Rydberg blockade on a 22-site patch of the triangular lattice, at detuning Δ = 0.5

22 atoms sit on a triangular grid of spacing 1 (dots are empty):
   .   1   .   .   .
 .   2   3   4   .   .
   5   6   7   8   .
 9  10  11  12  13  14
   .  15  16  17  18
 .   .  19  20  21   .
   .   .   .  22   .
A radius of 1.3 blockades 47 pairs. No such pair may be doubly excited. In units of half the Rabi frequency, H = −Σ σˣᵢ − Δk on the allowed configurations, where k counts excited atoms and Δ = 0.5. Bound the lowest energy E₀.

Bounds, including those on Hψ/ψ, ⟨k⟩ and the cliques' levels, are rounded outwards (lower ones down, upper ones up). Widths come from the printed bounds.

Keeping the blockade only inside the cliques {1,2,3}, {4,7,8}, {5,9,10}, {6,11}, {12,16,17}, {13,14,18}, {15,19}, {20,21,22} enlarges the space, which can only lower the energy. Each clique is then a superatom whose drive grows as √size, with lowest level −(0.5 + √(0.25 + 4×3))/2 = −2 and −(0.5 + √(0.25 + 4×2))/2 > −1.687, so E₀ ≥ −6×2 − 2×1.687 = −15.374.

Off-diagonal elements are ≤ 0, so E₀ ≥ min Hψ/ψ for any ψ > 0 (Barta). The N(k) configurations with k excitations leave at most F(k) atoms free to be excited. Take ψ = 0.7ᵏ. Then Hψ/ψ (last column) is lowest for an excited set that leaves the most free:
k | N | such a set | its free atoms | F | −k/0.7 − 0.5k − 0.7F ≥
0 | 1 | {} | {1…22} | 22 | −15.4
1 | 22 | {1} | {4…22} | 19 | −15.23
2 | 184 | {1,4} | {5,6,9…22} | 16 | −15.06
3 | 750 | {1,4,9} | {6,11…22} | 13 | −14.89
4 | 1593 | {1,4,6,9} | {12…22} | 11 | −15.42
5 | 1750 | {1,4,6,9,14} | {12,15,16,17,19,20,21,22} | 8 | −15.25
6 | 932 | {1,4,6,9,12,14} | {15,19,20,21,22} | 5 | −15.08
7 | 214 | {1,4,6,9,12,14,15} | {20,21,22} | 3 | −15.6
8 | 20 | {1,4,5,11,14,17,19,22} | {} | 0 | −15.43
So this ψ gives E₀ ≥ −15.60. From above, ψ = 0.65ᵏ weights the rows by N×0.4225ᵏ ≈ 1, 9.30, 32.8, 56.6, 50.8, 23.6, 5.30, 0.514, 0.0203. The unrounded weights give ⟨k⟩ ≥ 3.341, so E₀ ≤ −(0.5 + 2/0.65)⟨k⟩ ≤ −11.95.

Now let ψ be any function of k. Barta gives E₀ ≥ −15.22 if every ratio r(k) = ψ(k+1)/ψ(k) has F(k)r(k) ≤ 15.22 − 0.5k − k/r(k−1). Rounding each down:
  r(0) = 15.22/22 → 0.6918
  r(1) = (15.22 − 0.5 − 1/0.6918)/19 → 0.6986
  r(2) = (15.22 − 1 − 2/0.6986)/16 → 0.7098
  r(3) = (15.22 − 1.5 − 3/0.7098)/13 → 0.7302
  r(4) = (15.22 − 2 − 4/0.7302)/11 → 0.7038
  r(5) = (15.22 − 2.5 − 5/0.7038)/8 → 0.7019
  r(6) = (15.22 − 3 − 6/0.7019)/5 → 0.7343
  r(7) = (15.22 − 3.5 − 7/0.7343)/3 → 0.729
and finally 15.22 − 4 − 8/0.729 ≈ 0.25 ≥ 0. This is a tridiagonal eigenproblem with squared off-diagonals (k+1)F(k) = 22, 38, 48, 52, 55, 48, 35, 24. Rayleigh's upper bound replaces F(k) by its mean (k+1)N(k+1)/N(k), giving 22, 2²×184/22 ≈ 33.5, 3²×750/184 ≈ 36.7, 4²×1593/750 ≈ 34.0, 5²×1750/1593 ≈ 27.5, 6²×932/1750 ≈ 19.2, 7²×214/932 ≈ 11.3, 8²×20/214 ≈ 5.98.

Or each excited atom brings its own factor:
atoms | neighbours | factor | true occupation ≈
1, 22 | 1: {2,3} | 0.75 | 0.42
9, 14 | 9: {5,10} | 0.82 | 0.42
4, 19 | 4: {3,7,8} | 0.75 | 0.33
2, 21 | 2: {1,3,5,6} | 0.58 | 0.09
5, 18 | 5: {2,6,9,10} | 0.67 | 0.09
8, 15 | 8: {4,7,12,13} | 0.75 | 0.16
3, 20 | 3: {1,2,4,6,7} | 0.67 | 0.04
10, 13 | 10: {5,6,9,11,15} | 0.48 | 0.04
6, 17 | 6: {2,3,5,7,10,11} | 0.75 | 0.21
7, 16 | 7: {3,4,6,8,11,12} | 0.48 | 0.04
11, 12 | 11: {6,7,10,12,15,16} | 0.75 | 0.14
Of the 5466 configurations, none is worse than the first of these three:
  none excited, all free: −10×0.75 − 2×0.58 − 4×0.67 − 4×0.48 − 2×0.82 ≥ −14.900
  {1,4,6,9,12,15,18,20} excited, none free: −4 − 5/0.75 − 1/0.82 − 2/0.67 ≥ −14.872
  {1,4,6,9,12,14,15,21} excited, none free: −4 − 5/0.75 − 2/0.82 − 1/0.58 ≥ −14.830
So E₀ ≥ −14.900, against −15.60 with one factor.

Barta's and Rayleigh's bounds, each optimized separately, with parameters counted after symmetry and widths relative to the 8.5365 that driving provably gains below −4:
  ψ(k), from the two tridiagonal eigenvalues (8 parameters): [−15.2163, −11.9942], 38%
  a factor per excited atom (11 parameters): [−14.8710, −12.4589], 28%
  × a function of k (18 parameters): [−14.0848, −12.4703], 19%
  × a factor per free atom (27 parameters, 0.2 s): [−12.9415, −12.5275], 4.8%
  × pair factors at distance 2 in the blockade graph (57 parameters, 1 s): [−12.7465, −12.5322], 2.5%
  eigenvector (all 5466 configurations): [−12.5366, −12.5365]

Eigenvectors also give E₀ ≥ −11.6017 at Δ = 0.25 and −13.5866 at 0.75. By concavity in Δ, the ground state's ⟨k⟩ lies between 4(12.5365 − 11.6017) = 3.7392 and 4(13.5866 − 12.5365) = 4.2004.